Ground-state bootstrap of a soft mode with three components

On the whole of ℝ³, with ħ = 1, H = ½(p_x² + p_y² + p_z²) + V and
  V = −0.25(x² + y² + z²) + (x² + y² + z²)² − 2(xy + yz + xz) − 2x².
Bound the ground energy E₀ on both sides.

Bounds, including derived ones, are rounded outwards (lower ones down, upper ones up). Widths, growth factors and percentages come from the printed numbers, and keep two significant digits.

Expanded, V = x⁴ + 2x²y² + 2x²z² + y⁴ + 2y²z² + z⁴ − 2.25x² − 2xy − 2xz − 0.25y² − 2yz − 0.25z². The ground state is invariant under (x, y, z) → (−x, −y, −z) and (y, z) → (z, y). The partial derivatives of V are
  V_x = 4x³ + 4xy² + 4xz² − 4.5x − 2y − 2z
  V_y = 4x²y + 4y³ + 4yz² − 2x − 0.5y − 2z
  V_z = 4x²z + 4y²z + 4z³ − 2x − 2y − 0.5z
Stationarity, ⟨[H, O]⟩ = 0, gives
  O = xp_x: ⟨p_x²⟩ = 4⟨x⁴⟩ + 4⟨x²y²⟩ + 4⟨x²z²⟩ − 4.5⟨x²⟩ − 2⟨xy⟩ − 2⟨xz⟩
  O = yp_y: ⟨p_y²⟩ = 4⟨x²y²⟩ + 4⟨y⁴⟩ + 4⟨y²z²⟩ − 2⟨xy⟩ − 0.5⟨y²⟩ − 2⟨yz⟩
  O = xp_y − yp_x: −2⟨x²⟩ + 4⟨xy⟩ − 2⟨xz⟩ + 2⟨y²⟩ + 2⟨yz⟩ = 0
  O = xp_z − zp_x: −2⟨x²⟩ − 2⟨xy⟩ + 4⟨xz⟩ + 2⟨yz⟩ + 2⟨z²⟩ = 0
So E₀ = ⟨ε⟩, with ε = 3x⁴ + 6x²y² + 6x²z² + 3y⁴ + 6y²z² + 3z⁴ − 4.5x² − 4xy − 4xz − 0.5y² − 4yz − 0.5z².

Every state has ⟨O†O⟩ ≥ 0, and the ground state also has ⟨O†[H, O]⟩ ≥ 0, as O cannot lower its energy. For O = ∂_x + W, with a polynomial W, these are ⟨P⟩ ≥ 0 and ⟨N⟩ ≥ 0, where
  P = xV_x + W² − W_x, N = ½V_xx − 2WV_x + 0.5|∇W|², and likewise in the other variables.

From below:
  O = ∂_x + 1.1x − 0.7y − 0.7z: P₁ = 4x⁴ + 4x²y² + 4x²z² − 3.29x² − 3.54xy − 3.54xz + 0.49y² + 0.98yz + 0.49z² − 1.1
  O = ∂_y − 0.7x + 2.3y − 0.5z: P₂ = 4x²y² + 4y⁴ + 4y²z² + 0.49x² − 5.22xy + 0.7xz + 4.79y² − 4.3yz + 0.25z² − 2.3
  O = ∂_z − 0.7x − 0.5y + 2.3z: P₃ = 4x²z² + 4y²z² + 4z⁴ + 0.49x² + 0.7xy − 5.22xz + 0.25y² − 4.3yz + 4.79z² − 2.3
  ε − 0.5P₁ − 0.5P₂ − 0.5P₃ = x⁴ + 2x²y² + 2x²z² + y⁴ + 2y²z² + z⁴ − 3.345x² + 0.03xy + 0.03xz − 3.265y² − 0.19yz − 3.265z² + 2.85
This equals −0.04 + vᵀGv, where the positive pivots of G's Gaussian elimination show that it is a sum of squares:
  v = (z², yz, y², xz, xy, x², 1), G = [1, 0, 0.93, 0, −0.02, 0.95, −1.6325; 0, 0.14, 0, 0.02, 0.017, 0.06, −0.095; 0.93, 0, 1, −0.017, 0, 0.95, −1.6325; 0, 0.02, −0.017, 0.1, −0.06, 0, 0.015; −0.02, 0.017, 0, −0.06, 0.1, 0, 0.015; 0.95, 0.06, 0.95, 0, 0, 1, −1.6725; −1.6325, −0.095, −1.6325, 0.015, 0.015, −1.6725, 2.89], pivots ≈ 1.0, 0.14, 0.14, 0.095, 0.057, 0.039, 0.039
Hence E₀ ≥ −0.04.

From above:
  O = ∂_x + 1.9x − 0.2y − 0.2z: N₄ = −15.2x⁴ + 1.6x³y + 1.6x³z − 15.2x²y² − 15.2x²z² + 1.6xy³ + 1.6xy²z + 1.6xyz² + 1.6xz³ + 23.1x² + 5.8xy + 5.8xz + 1.2y² − 1.6yz + 1.2z² − 0.405
  O = ∂_y − 0.2x + 2.6y − 0.1z: N₅ = 1.6x³y − 20.8x²y² + 0.8x²yz + 1.6xy³ + 1.6xyz² − 20.8y⁴ + 0.8y³z − 20.8y²z² + 0.8yz³ + 1.2x² + 10.2xy − 1.2xz + 8.6y² + 10.3yz + 1.6z² + 3.155
  O = ∂_z − 0.2x − 0.1y + 2.6z: N₆ = 1.6x³z + 0.8x²yz − 20.8x²z² + 1.6xy²z + 1.6xz³ + 0.8y³z − 20.8y²z² + 0.8yz³ − 20.8z⁴ + 1.2x² − 1.2xy + 10.2xz + 1.6y² + 10.3yz + 8.6z² + 3.155
  −ε − 0.23N₄ − 0.19N₅ − 0.19N₆ = 0.496x⁴ − 0.672x³y − 0.672x³z + 1.448x²y² − 0.304x²yz + 1.448x²z² − 0.672xy³ − 0.672xy²z − 0.672xyz² − 0.672xz³ + 0.952y⁴ − 0.304y³z + 1.904y²z² − 0.304yz³ + 0.952z⁴ − 1.269x² + 0.956xy + 0.956xz − 1.714y² + 0.454yz − 1.714z² − 1.10575
This equals −2.08 + vᵀGv:
  v = (z², yz, y², xz, xy, x², 1), G = [0.952, −0.152, 0.75, −0.336, −0.49, 0.52, −0.857; −0.152, 0.404, −0.152, 0.154, 0.15, −0.26, 0.227; 0.75, −0.152, 0.952, −0.486, −0.336, 0.52, −0.857; −0.336, 0.154, −0.486, 0.408, 0.108, −0.336, 0.478; −0.49, 0.15, −0.336, 0.108, 0.408, −0.336, 0.478; 0.52, −0.26, 0.52, −0.336, −0.336, 0.496, −0.6345; −0.857, 0.227, −0.857, 0.478, 0.478, −0.6345, 0.97425], pivots ≈ 0.95, 0.38, 0.36, 0.14, 0.11, 0.046, 0.032
Hence E₀ ≤ 2.08.

Give weight 1 to x, y and z and weight 2 to each momentum. Both conditions, for all O up to a total weight, and stationarity, for products of two such O, form a semidefinite program in the moments. Its least and greatest ⟨H⟩ bound E₀, and its duals are checked exactly. The width between the bounds is relative to the zero-point energy, E₀ − min V ≈ 3.84.

constraints | free moments | lower | upper | width | seconds
⟨V⟩ with position moments only | 13 | −2.6407 | none | — | 0.04
weight 2, without ⟨O†[H, O]⟩ ≥ 0 | 12 | 0.09 | none | — | 0.05
weight 2 (13 operators) | 12 | 0.09 | 1.96 | 0.49 | 0.08
weight 3 (32 operators) | 32 | 1.127 | 1.529 | 0.10 | 0.2
weight 4 (71 operators) | 65 | 1.1955 | 1.32 | 0.032 | 1
weight 5 (140 operators) | 129 | 1.196630 | 1.19697 | 8.9×10⁻⁵ | 9
weight 6 (259 operators) | 225 | 1.19664107 | 1.19664206 | 2.6×10⁻⁷ | 87

Trial states give E₀ ≤ 1.46 (Hartree product) and E₀ ≤ 1.19664145 (24 oscillator states a variable). The bootstrap's upper bound passes the first at weight 4.

With constraints left out at weight 4, each bound's distance from the opposite end of the best interval, [1.19664107, 1.19664145], grows by the factor in brackets:

restriction | lower | upper
momenta appear in no product | 1.08 (×100) | 1.91 (×5.8)
no product of two momenta | 1.186 (×9.3) | 1.34 (×1.2)
⟨O†[H, O]⟩ ≥ 0 only to weight 3, stationarity kept | 1.127 (×61) | 1.529 (×2.7)
⟨O†O⟩ only to weight 3 | 1.162 (×30) | 1.35 (×1.2)
no O of weight 4 acts on y or z | 1.179 (×15) | 1.46 (×2.1)

The same constraints bound other means. The further columns are uncertified.

mean of | certified at weight 4 | a loose optimum at weight 2, without ⟨O†[H, O]⟩ ≥ 0 | Hartree product state
x² | [0.554, 0.646] | 0.9246 | 0.62
y² | [0.288, 0.306] | 0.37 | 0.30
xy | [0.166, 0.217] | 0.36 | 0.19
yz | [0.099, 0.123] | 0.19 | 0.099
x⁴ | [0.67, 0.83] | 1.036 | 0.78
p_x² | [0.78, 1.05] | 0.54 | 1.05

The loose optimum has ⟨x⁴⟩/⟨x²⟩² = 1.21, while the true ratio is in [1.6, 2.8]. A Gaussian with variances 0.22, 0.19 and 0.19, centred at (0.62, 0.32, 0.32), gives E₀ ≤ 1.529, above the best upper bound by 8.7% of the zero-point energy. The harmonic approximation min V + ½Σω, with min V ≈ −2.641 and ω ≈ 2.45, 2.83, 3.61, gives 1.804, which is provably too high.